A lower bound from overlapping impurity models for an acyclic C₁₃H₁₅ non-Kekulé triradical in the Hubbard model

The molecule is C₁₃H₁₅, with the SMILES [CH2]C(=C)C(C=C([CH2])[CH2])=C(C=C)C=C. Its 13 carbons, numbered in that order, have one π orbital each, and the 12 bonds are 1–2–3, 4–5–6–7, 9–10–11, 12–13, 2–4, 4–9, 6–8 and 9–12. The Hamiltonian is H = −t Σ hᵢⱼ + U Σ nᵢ↑nᵢ↓, where hᵢⱼ = Σσ (c†ᵢσ cⱼσ + h.c.) hops along a bond. Here t = 1 and U = 1, so energies are in units of t.

We bound E₀, the lowest energy of this finite lattice model with 13 π electrons, by writing H as small impurity models plus free electrons.

Bounds are rounded outwards (lower ones down, upper ones up). Gaps and their percentages come from the printed numbers.

The Hückel levels are ±2.255, ±1.732, ±1.558, ±1, ±0.697 and 0 (three times), so 13 free electrons leave an open shell, with three in the three orbitals at 0. The best determinant found gives −11.621 and a matrix-product state of bond dimension 320 gives E₀ ≤ −11.823. The difference, 0.202, serves as the correlation energy.

Let P be the spin-summed density matrix of free electrons at a temperature τ. For τ = 0.2, the best of seven tried for single atoms, the chemical potential is 0.00 and the occupations, each rounded from its full value, are over 1.99 (×3), 1.99, 1.94, 1.00 (×3), 0.06, 0.01 and under 0.01 (×3). In P, atom i is tied to just one other orbital, its bath fᵢ ∝ Σ Pᵢⱼcⱼ over j ≠ i. Since n↑n↓ = 0.5(n − 1)² + 0.5(n − 1), we take from H, for each atom, the two-orbital piece 0.5(nᵢ − 1)² − vΣσ(c†ᵢσfᵢσ + h.c.), with fᵢ normalized. What remains has no interaction, and the lowest energies of all the parts add up to a lower bound, although the fᵢ overlap. A piece's lowest energy is 0.25 − √(0.0625 + 4v²). Below, fᵢ is row i of 100P, rounded and without its smallest entries, for the first of the equivalent atoms; v is tuned; and the slack is the piece's mean in the symmetry-averaged trial state less its bound.

atoms | fᵢ ∝ | v | energy ≥ | slack
1, 3 | 65c₂ − 17c₅ − 11c₉ + 6c₇ + 6c₈ + 6c₁₁ + 6c₁₃ | 0.12 | −0.0966 | 0.074
2 | 65c₁ + 65c₃ + 37c₄ − 4c₆ − 4c₁₀ − 4c₁₂ | 0.97 | −1.7061 | 0.023
4 | 67c₅ + 50c₉ + 37c₂ − 17c₇ − 17c₈ − 17c₁₁ − 17c₁₃ | 0.47 | −0.7227 | 0.021
5 | 67c₄ + 45c₆ − 17c₁ − 17c₃ − 12c₁₀ − 12c₁₂ | 0.23 | −0.2736 | 0.075
6 | 62c₇ + 62c₈ + 45c₅ − 8c₉ + 5c₁₁ + 5c₁₃ − 4c₂ | 0.82 | −1.4090 | 0.018
7, 8 | 62c₆ − 17c₄ + 6c₁ + 6c₃ + 5c₁₀ + 5c₁₂ | 0.11 | −0.0831 | 0.075
9 | 50c₄ + 50c₁₀ + 50c₁₂ − 11c₁ − 11c₃ − 8c₆ | 0.22 | −0.2561 | 0.082
10, 12 | 83c₁₁ + 50c₉ − 16c₁₃ − 12c₅ + 5c₇ + 5c₈ − 4c₂ | 0.78 | −1.3300 | 0.014
11, 13 | 83c₁₀ − 17c₄ − 16c₁₂ + 6c₁ + 6c₃ + 5c₆ | 0.19 | −0.2049 | 0.060

The 13 pieces add up to at least −7.7967. H's one-body matrix less theirs has eigenvalues e = ±1.260, ±0.715, ±0.394, ±0.005, ±0.002 and 0 (three times), and the remainder is Σ e(n − 1) over those orbitals. With 13 electrons Σ e(n − 1) is at least −4.753, so E₀ ≥ −4.753 − 7.7967 = −12.5497. The 13 pieces' slacks add up to 0.665, which is 92% of the 0.7267 between this and the upper bound.

With P unrounded, τ sets how far the baths reach. A piece can also be a bond with its baths (orthogonalized to it and each other), any one-body terms and tuned shares of U. Each bound is found and verified in about 0.2 s for atoms and 0.7 s for bonds, and gaps are shares of the correlation energy.

τ | neighbours' share of Σ Pᵢⱼ², i ≠ j | E₀ ≥ from 13 atoms | gap | E₀ ≥ from 12 bonds | gap
0.1 | 92% | −12.551 | 360% | −12.037 | 106%
0.2 | 93% | −12.548 | 359% | −12.032 | 103%
0.3 | 95% | −12.568 | 369% | −12.029 | 102%
0.5 | 97% | −12.660 | 414% | −12.063 | 119%
0.7 | 99% | −12.741 | 454% | −12.087 | 131%
1 | 99.5% | −12.817 | 492% | −12.113 | 144%
2 | >99.9% | −12.903 | 535% | −12.146 | 160%

At τ = 0.3, the 15 connected triples with their baths (up to six orbitals, 29 s) give E₀ ≥ −11.884, a gap of 30%. Without baths, the bounds and gaps are −14.486 (1318%) for atoms, −13.559 (859%) for bonds, −12.779 (473%) for triples and −12.297 (235%) for connected sets of four. At best, −11.884 ≤ E₀ ≤ −11.823. At other U, the best of those temperatures give:

U | best determinant | E₀ ≤ | τ | E₀ ≥ from atoms | gap | τ | E₀ ≥ from bonds | gap
2 | −8.999 | −9.672 | 0.3 | −10.952 | 190% | 0.5 | −10.057 | 57%
4 | −5.542 | −6.680 | 1 | −8.504 | 160% | 1 | −7.181 | 44%
8 | −2.941 | −3.842 | 2 | −5.425 | 176% | 2 | −4.268 | 47%